First stop band for sound in a laminate of five layers

Longitudinal waves cross an infinite laminate of period 1, obeying −(p u′)′ = λ w u with λ = (2πν)². Its layers have thicknesses d = 0.35, 0.25, 0.25, 0.1 and 0.05, moduli p = 5, 50, 10, 20 and 50, and densities w = 12, 8, 8, 1.5 and 12. Bound the frequencies ν₁ and ν₂ at the edges of the first gap.

Bounds are rounded outwards (lower ones down, upper ones up). Percentages come from the printed numbers, and those after “at least” are rounded down.

The edges are the two lowest antiperiodic eigenvalues λⱼ = 1/xⱼ, and by Hadamard's theorem the period's transfer matrix has (2 + tr T)/4 = Π(1 − λxⱼ). A layer with r = d/p, m = wd and φ² = λrm multiplies (u, pu′) by [[cos φ, r sin φ/φ], [−λm sin φ/φ, cos φ]]. The running product T is a power series with exact rational coefficients, shown here cut short and rounded:

through layer | r | m | T₁₁ | T₁₂ | T₂₁ | T₂₂
1 | 0.07 | 4.2 | 1 − 0.147λ + 0.0036015λ² | 0.07 − 0.00343λ | −4.2λ + 0.2058λ² | 1 − 0.147λ + 0.0036015λ²
2 | 0.005 | 2 | 1 − 0.173λ + 0.0054047λ² | 0.075 − 0.0045233λ | −6.2λ + 0.52413λ² | 1 − 0.292λ + 0.011434λ²
3 | 0.025 | 2 | 1 − 0.353λ + 0.024229λ² | 0.1 − 0.013907λ | −8.2λ + 1.0418λ² | 1 − 0.467λ + 0.029135λ²
4 | 0.005 | 0.15 | 1 − 0.394375λ + 0.029575λ² | 0.105 − 0.016280λ | −8.35λ + 1.0978λ² | 1 − 0.482375λ + 0.031398λ²
5 | 0.001 | 0.6 | 1 − 0.403025λ + 0.030792λ² | 0.106 − 0.016794λ | −8.95λ + 1.3370λ² | 1 − 0.545675λ + 0.041317λ²

The full, unrounded product has
(2 + tr T)/4 ≈ 1 − 0.237175 λ + 0.0180273 λ² − 0.000538277 λ³ + 8.49733×10⁻⁶ λ⁴ − 8.27312×10⁻⁸ λ⁵ + …

The xⱼ are the Green's operator's eigenvalues, all positive, and Newton's identities give its traces sₙ = Σ xⱼⁿ:
s₁ = Σr Σm/4 = 0.106×8.95/4 = 0.237175
s₂ ≈ 0.237175 s₁ − 0.0180273 × 2 ≈ 0.0201974
s₃ ≈ 0.237175 s₂ − 0.0180273 s₁ + 0.000538277 × 3 ≈ 0.00212952
s₄ ≈ 0.237175 s₃ − 0.0180273 s₂ + 0.000538277 s₁ − 8.49733×10⁻⁶ × 4 ≈ 0.000234641
s₅ ≈ 0.237175 s₄ − 0.0180273 s₃ + 0.000538277 s₂ − 8.49733×10⁻⁶ s₁ + 8.27312×10⁻⁸ × 5 ≈ 2.65316×10⁻⁵

Since x₁ ≤ s₁, ν₁ ≥ 0.326 (Lyapunov, Krein). The ratio sₙ/sₙ₋₁ bounds x₁ from below, being a weighted mean of the xⱼ. Likewise the roots of (s₃ − xs₂)(s₅ − xs₄) = (s₄ − xs₃)² are Ritz values, and bound x₁ and x₂ from below. From these s₂ to s₅, x² − 0.17719x + 0.0070646 ≈ 0, so x₁ ≥ 0.11660 and x₂ ≥ 0.0605. Each leaves less of s₅ for the other: x₁⁵ + x₂⁵ ≤ s₅, with x₂ ≤ x₁, gives x₁ ≤ 0.12080 and x₂ ≤ 0.0870. The exact traces confirm all four. Without rounding, in terms of ν = 1/(2π√x), and ending at other traces, against a true gap of about 0.117323 (uncertified, from the roots of 2 + tr T):

last trace | ν₁ | ν₂ | share of the gap proved
1 | ≥ 0.326 | ≥ 0.462 | none
2 | [0.422, 0.546] | ≥ 0.502 | none
3 | [0.443, 0.491] | ≥ 0.506 | 12.8%
4 | [0.452, 0.478] | [0.516, 1.158] | 32.4%
5 | [0.4579, 0.4661] | [0.539, 0.647] | 62.1%
6 | [0.4606, 0.4617] | [0.567, 0.588] | 89.8%
7 | [0.46098, 0.46109] | [0.5765, 0.5797] | 98.4%
8 | [0.461021, 0.461032] | [0.57806, 0.57855] | 99.7%
9 | [0.4610247, 0.4610258] | [0.578303, 0.578379] | 99.96%

Nine traces take 26 ms and forbid 0.4610258 < ν < 0.578303, a band 23% as wide as its central frequency. By their upper bounds, the two edges supply at least 50% and 31% of s₁, and 79% and 20% of s₃. The travel time is Σ√(rm) ≈ 0.542 + 0.100 + 0.224 + 0.0274 + 0.0245, so Bragg's condition gives ν ≈ 0.545, inside the gap.